Building a superpotential for the soft-core Coulomb potential, one function at a time

In the continuum in three dimensions, H = −½∇² + V(r) in atomic units, with V(r) = −1/√(r² + 1). Bound the lowest level E with ℓ = 0 and with ℓ = 1 by factorizing H. Errors are relative to the binding energy.

Bounds are rounded outwards (lower ones down, upper ones up). Errors come from the printed numbers, unless stated otherwise.

For ℓ = 0 and any φ(r), let A = d/dr − 1/r + φ. On reduced radial functions H = ½A†A + L, where L = V + ½(φ′ + 2φ/r − φ²), so E ≥ inf L (Barta), as A†A ≥ 0. If the solution of Au = 0 has a finite norm and energy, it gives the upper bound ⟨L⟩. Maximizing inf L is a convex problem. Of 27 candidate terms, each step adds the one that does best and can be rounded and proved in interval arithmetic, with near ties going to the shorter formula. A few of the others, picked by rank, are compared with it, using unrounded and uncertified optima. The tables give each step's bounds, L at a few radii, and the time to round and prove the lower bound. Errors are measured from the middle of the node count's interval.

1. Alone, r/√(0.25 + r²) leaves an error of 17%. Using r/(4 + r²) instead would make it about the same, and using r e^(−0.5r) instead would make it about the same. With φ = 0.6r/√(0.25 + r²), L = 0.9/√(0.25 + r²) − 1/√(1 + r²) − 0.18r²/(0.25 + r²) − 0.3r²/(0.25 + r²)^(3/2) ≥ −0.321, tightest at r ≈ 1.7. Here u = r exp(−0.6√(0.25 + r²)).
2. Adding r/√(4 + r²) removes 92% of the error. That gain would be 85% as large with r e^(−0.2r), under 1% with 1/√r and under 1% with a constant. With φ = 0.2r/√(0.25 + r²) + 0.502r/√(4 + r²), L = 0.3/√(0.25 + r²) − 1/√(1 + r²) + 0.753/√(4 + r²) − 0.02r²/(0.25 + r²) − 0.1004r²/√(1 + 4.25r² + r⁴) − 0.126002r²/(4 + r²) − 0.1r²/(0.25 + r²)^(3/2) − 0.251r²/(4 + r²)^(3/2) ≥ −0.2788, tightest at r ≈ 1.2 and 3.8. Here u = r exp(−0.502√(4 + r²) − 0.2√(0.25 + r²)).
3. Adding r/(0.25 + r²) removes 61% of the error. That gain would be 46% as large with r e^(−0.25r²), under 1% with 1/√r and under 1% with a constant. With φ = 0.32r/√(0.25 + r²) + 0.386r/√(4 + r²) − 0.087r/(0.25 + r²), φ′ = 0.64/(1 + 4r²)^(3/2) + 1.544/(4 + r²)^(3/2) + 0.348(1 + 2r)(2r − 1)/(1 + 4r²)² and L ≥ −0.2764, tightest at r ≈ 1.3 and 3.4.
4. Adding a constant removes 45% of the error. That gain would be 89% as large with 1/(0.5 + r). With φ = 0.33r/√(0.25 + r²) + 0.33r/√(4 + r²) − 0.135r/(0.25 + r²) + 0.0507, φ′ = 0.66/(1 + 4r²)^(3/2) + 1.32/(4 + r²)^(3/2) + 0.54(1 + 2r)(2r − 1)/(1 + 4r²)² and L ≥ −0.27572, tightest at r ≈ 1.3 and 3.2.

A validated node count gives −0.27489135 < E < −0.27489134.
step | lower | error | upper | error | L(0.4) | L(1.3) | L(2.3) | L(3.9) | L(7) | time
1 | −0.321 | 17% | −0.2712 | 1.3% | 0.224 | −0.308 | −0.310 | −0.272 | −0.235 | 20 ms
2 | −0.2788 | 1.4% | −0.274808 | 0.030% | −0.1814 | −0.2784 | −0.2766 | −0.2787 | −0.2740 | 40 ms
3 | −0.2764 | 0.55% | −0.2748840 | 0.0027% | −0.2498 | −0.2762 | −0.2756 | −0.2761 | −0.2714 | 80 ms
4 | −0.27572 | 0.30% | −0.2748882 | 0.0011% | −0.27308 | −0.27570 | −0.27528 | −0.27541 | −0.27121 | 0.1 s

Refitting without one term multiplies the final unrounded error by 5.2 (r/√(0.25 + r²)), 6.7 (r/√(4 + r²)), 4.9 (r/(0.25 + r²)) and 1.8 (a constant). At step 4 the dual optimum (uncertified), the lowest-energy distribution that these terms can't rule out, puts probabilities 0.022, 0.352 and 0.626 at r ≈ 0.349, 1.24 and 3.21. Its ⟨r⟩ ≈ 2.45 and ⟨V⟩ ≈ −0.428 compare with the true 2.55 and −0.427.

For ℓ = 1, L = V + ½(φ′ + 4φ/r − φ²).

1. Alone, r/√(1 + r²) leaves an error of 2.5%. Using a constant instead would make it 1.9 times as large, and using 1/(20 + r) instead would make it 5.3 times as large. With φ = 0.46r/√(1 + r²), L = 0.15/√(1 + r²) − 0.1058r²/(1 + r²) − 0.23r²/(1 + r²)^(3/2) ≥ −0.1159, tightest at r ≈ 4.4. Here u = r² exp(−0.46√(1 + r²)).
2. Adding r/(1 + r²) removes 91% of the error. That gain would be 83% as large with r/√(25 + r²). With φ = 0.4759r/√(1 + r²) − 0.12r/(1 + r²), L = 0.18975/√(1 + r²) − 0.3/(1 + r²) − 0.113240405r²/(1 + r²) − 0.180842r²/(1 + r²)^(3/2) + 0.1128r²/(1 + r²)² ≥ −0.11327, tightest at r ≈ 3.5. Here u = r² (1 + r²)^(0.06) exp(−0.4759√(1 + r²)).
3. Adding 1/(20 + r) removes 94% of the error. That gain would be 96% as large with e^(−0.05r). With φ = 0.471r/√(1 + r²) − 0.1367r/(1 + r²) + 0.2033/(20 + r), L = 0.1775/√(1 + r²) + 0.4066/(r(20 + r)) − 0.34175/(1 + r²) − 0.1109205r²/(1 + r²) − 0.0957543r/((20 + r)√(1 + r²)) − 0.1711143r²/(1 + r²)^(3/2) − 0.122315445/(20 + r)² + 0.02779111r/((20 + r)(1 + r²)) + 0.127356555r²/(1 + r²)² ≥ −0.113038, tightest at r ≈ 3.2 and 7.3.

A validated node count gives −0.113024193 < E < −0.113024192.
step | lower | error | upper | error | L(1) | L(3.2) | L(5.2) | L(8) | L(10) | time
1 | −0.1159 | 2.5% | −0.11291 | 0.10% | −0.0282 | −0.1141 | −0.1156 | −0.1137 | −0.1125 | 20 ms
2 | −0.11327 | 0.22% | −0.11302397 | 0.00020% | −0.10818 | −0.11326 | −0.11312 | −0.11295 | −0.11292 | 50 ms
3 | −0.113038 | 0.012% | −0.1130241881 | 3.9×10⁻⁶% | −0.112961 | −0.113038 | −0.113031 | −0.113036 | −0.113018 | 90 ms

At step 3 the dual optimum (uncertified), the lowest-energy distribution that these terms can't rule out, puts probabilities 0.011, 0.391 and 0.598 at r ≈ 0.891, 3.21 and 6.99. Its ⟨r⟩ ≈ 5.44 and ⟨V⟩ ≈ −0.209 compare with the true 5.59 and −0.210.

These factorizations alone put the excitation energy between 0.16185 and 0.16270.